A local energy with a node for a well between two plateaus

(a) A particle on the line has H = −d²/dx² + V with V = 20 tanh⁴x + (1/2) tanh²x + tanh x (ħ²/2m = 1). E₀ < E₁ < … are its levels. Bound the excited level E₁.
(b) As in (a), with V = 20 tanh⁴x + (1/2) tanh²x + 2 tanh x.
(c) As in (a), with V = 20 tanh⁴x + (1/2) tanh²x + 4 tanh x.

Bounds are rounded outwards (lower ones down, upper ones up). Gaps and percentages come from the rounded numbers as printed.

(a) Put t = tanh x ∈ (−1, 1), so that t′ = 1 − t² and V = 20t⁴ + t²/2 + t, which tends to 39/2 on the left and 43/2 on the right.

Let ξ = P exp(−∫W dx) have one node. States that vanish at ξ's node form a subspace of codimension one, on which Barta's argument works on each side, so E₁ ≥ inf U with U = Hξ/ξ = V + W′ − W² + (2WP′ − P″)/P. W is chosen to cancel the pole, and primes mean d/dx.

Take P = t + 1/15 and W = 7t/3 + 2/9. Then
  2WP′ − P″ = −20t³/3 − 4t²/9 + 20t/3 + 4/9 = (20/3 − 20t²/3)(t + 1/15)
  V + W′ − W² = 20t⁴ − 131t²/18 − t/27 + 185/81
  U = 20t⁴ − 251t²/18 − t/27 + 725/81
  U − 259/40 = 20t⁴ − 251t²/18 − t/27 + 8021/3240 = 20(t² − 7/20)² + (1/18)(t − 1/3)² + 7/360 ≥ 0
so E₁ ≥ 259/40 > 6.47.

Upper bound. The eigenvalues of H on any two-dimensional subspace, its Ritz values, lie above E₀ and E₁ in turn. Take φ = (sech x)^(8/3) and the orthogonal χ = tφ. Matrix elements are taken as (g, Hh) = ∫(g′h′ + Vgh). Averaging over the normalized φ², (n + 16/3)⟨tⁿ⁺¹⟩ = n⟨tⁿ⁻¹⟩, so ⟨t⟩ = 0, ⟨t²⟩ = 3/19, ⟨t³⟩ = 0, ⟨t⁴⟩ = 27/475, ⟨t⁵⟩ = 0 and ⟨t⁶⟩ = 81/2945. Then
  (φ, Hφ) = ⟨20t⁴ + 137t²/18 + t⟩ = 108/95 + 137/114 = 1333/570
  (φ, Hχ) = ⟨20t⁵ + 185t³/18 + t² − 8t/3⟩ = 3/19
  (χ, Hχ) = ⟨20t⁶ + 251t⁴/18 + t³ − 22t²/3 + 1⟩ = 324/589 + 753/950 − 22/19 + 1 = 34893/29450
  ‖χ‖² = ⟨t²⟩ = 3/19
The Ritz values solve (E − 1333/570)(E − 11631/1550) = 3/19, so E₀ ≤ 434791/88350 − √((114088/44175)² + 3/19) < 2.31 and E₁ ≤ 434791/88350 + √((114088/44175)² + 3/19) < 7.54.

So 6.47 ≤ E₁ ≤ 7.54, a gap of 21% of the spacing E₁ − E₀ (5.19). Numerically (uncertified) E₁ ≈ 7.443. On the same scale the lower bound misses it by 19%, and the upper by 1.9%.

(b) Put t = tanh x ∈ (−1, 1), so that t′ = 1 − t² and V = 20t⁴ + t²/2 + 2t, which tends to 37/2 on the left and 45/2 on the right.

Take P = t + 1/8 and W = 5t/2 + 7/16. Then
  2WP′ − P″ = −7t³ − 7t²/8 + 7t + 7/8 = (7 − 7t²)(t + 1/8)
  V + W′ − W² = 20t⁴ − 33t²/4 − 3t/16 + 591/256
  U = 20t⁴ − 61t²/4 − 3t/16 + 2383/256
  U − 31/5 = 20t⁴ − 61t²/4 − 3t/16 + 3979/1280 = (t − 5/8)²[20(t + 5/8)² + 57/392] + (45/196)(t − 1/80)² ≥ 0
so E₁ ≥ 31/5 = 6.2.

Upper bound. Take φ = e^(−x/4) (sech x)^(5/2) and the orthogonal χ = (t + 1/10)φ. Averaging over the normalized φ², (n + 5)⟨tⁿ⁺¹⟩ = n⟨tⁿ⁻¹⟩ − (1/2)⟨tⁿ⟩, so ⟨t⟩ = −1/10, ⟨t²⟩ = 7/40, ⟨t³⟩ = −23/560, ⟨t⁴⟩ = 611/8960, ⟨t⁵⟩ = −79/3584 and ⟨t⁶⟩ = 2523/71680. Then
  (φ, Hφ) = ⟨20t⁴ + 27t²/4 + 13t/4 + 1/16⟩ = 611/448 + 189/160 − 13/40 + 1/16 = 5113/2240
  (φ, Hχ) = ⟨20t⁵ + 2t⁴ + 37t³/4 + 167t²/40 − 169t/80 − 39/160⟩ = −395/896 + 611/4480 − 851/2240 + 1169/1600 + 169/800 − 39/160 = 11/800
  (χ, Hχ) = ⟨20t⁶ + 4t⁵ + 259t⁴/20 + 28t³/5 − 617t²/100 − 191t/200 + 1521/1600⟩ = 2523/3584 − 79/896 + 22607/25600 − 23/100 − 4319/4000 + 191/2000 + 1521/1600 = 1106787/896000
  ‖χ‖² = ⟨t² + t/5 + 1/100⟩ = 7/40 − 1/50 + 1/100 = 33/200
The Ritz values solve (E − 5113/2240)(E − 33539/4480) = 11/9600, so E₀ ≤ 8753/1792 − √((23313/8960)² + 11/9600) < 2.29 and E₁ ≤ 8753/1792 + √((23313/8960)² + 11/9600) < 7.49.

So 6.20 ≤ E₁ ≤ 7.49, a gap of 25% of the spacing E₁ − E₀ (5.23). Numerically (uncertified) E₁ ≈ 7.405. On the same scale the lower bound misses it by 23%, and the upper by 1.6%.

(c) Put t = tanh x ∈ (−1, 1), so that t′ = 1 − t² and V = 20t⁴ + t²/2 + 4t, which tends to 33/2 on the left and 49/2 on the right.

Take P = t + 1/6 and W = 3t + 2/3. Then
  2WP′ − P″ = −8t³ − 4t²/3 + 8t + 4/3 = (8 − 8t²)(t + 1/6)
  V + W′ − W² = 20t⁴ − 23t²/2 + 23/9
  U = 20t⁴ − 39t²/2 + 95/9
  U − 29/5 = 20t⁴ − 39t²/2 + 214/45 = 20(t² − 39/80)² + 7/2880 ≥ 0
so E₁ ≥ 29/5 = 5.8.

Upper bound. Take φ = e^(−x/2) (sech x)^(5/2) and the orthogonal χ = (t + 1/5)φ. Averaging over the normalized φ², (n + 5)⟨tⁿ⁺¹⟩ = n⟨tⁿ⁻¹⟩ − ⟨tⁿ⟩, so ⟨t⟩ = −1/5, ⟨t²⟩ = 1/5, ⟨t³⟩ = −3/35, ⟨t⁴⟩ = 3/35, ⟨t⁵⟩ = −1/21 and ⟨t⁶⟩ = 1/21. Then
  (φ, Hφ) = ⟨20t⁴ + 27t²/4 + 13t/2 + 1/4⟩ = 12/7 + 27/20 − 13/10 + 1/4 = 141/70
  (φ, Hχ) = ⟨20t⁵ + 4t⁴ + 37t³/4 + 167t²/20 − 19t/20 − 9/20⟩ = −20/21 + 12/35 − 111/140 + 167/100 + 19/100 − 9/20 = 4/525
  (χ, Hχ) = ⟨20t⁶ + 8t⁵ + 271t⁴/20 + 56t³/5 − 92t²/25 − 41t/25 + 81/100⟩ = 20/21 − 8/21 + 813/700 − 24/25 − 92/125 + 41/125 + 81/100 = 1028/875
  ‖χ‖² = ⟨t² + 2t/5 + 1/25⟩ = 1/5 − 2/25 + 1/25 = 4/25
The Ritz values solve (E − 141/70)(E − 257/35) = 4/11025, so E₀ ≤ 131/28 − √((373/140)² + 4/11025) < 2.02 and E₁ ≤ 131/28 + √((373/140)² + 4/11025) < 7.35.

So 5.80 ≤ E₁ ≤ 7.35, a gap of 29% of the spacing E₁ − E₀ (5.39). Numerically (uncertified) E₁ ≈ 7.241. On the same scale the lower bound misses it by 27%, and the upper by 2.0%.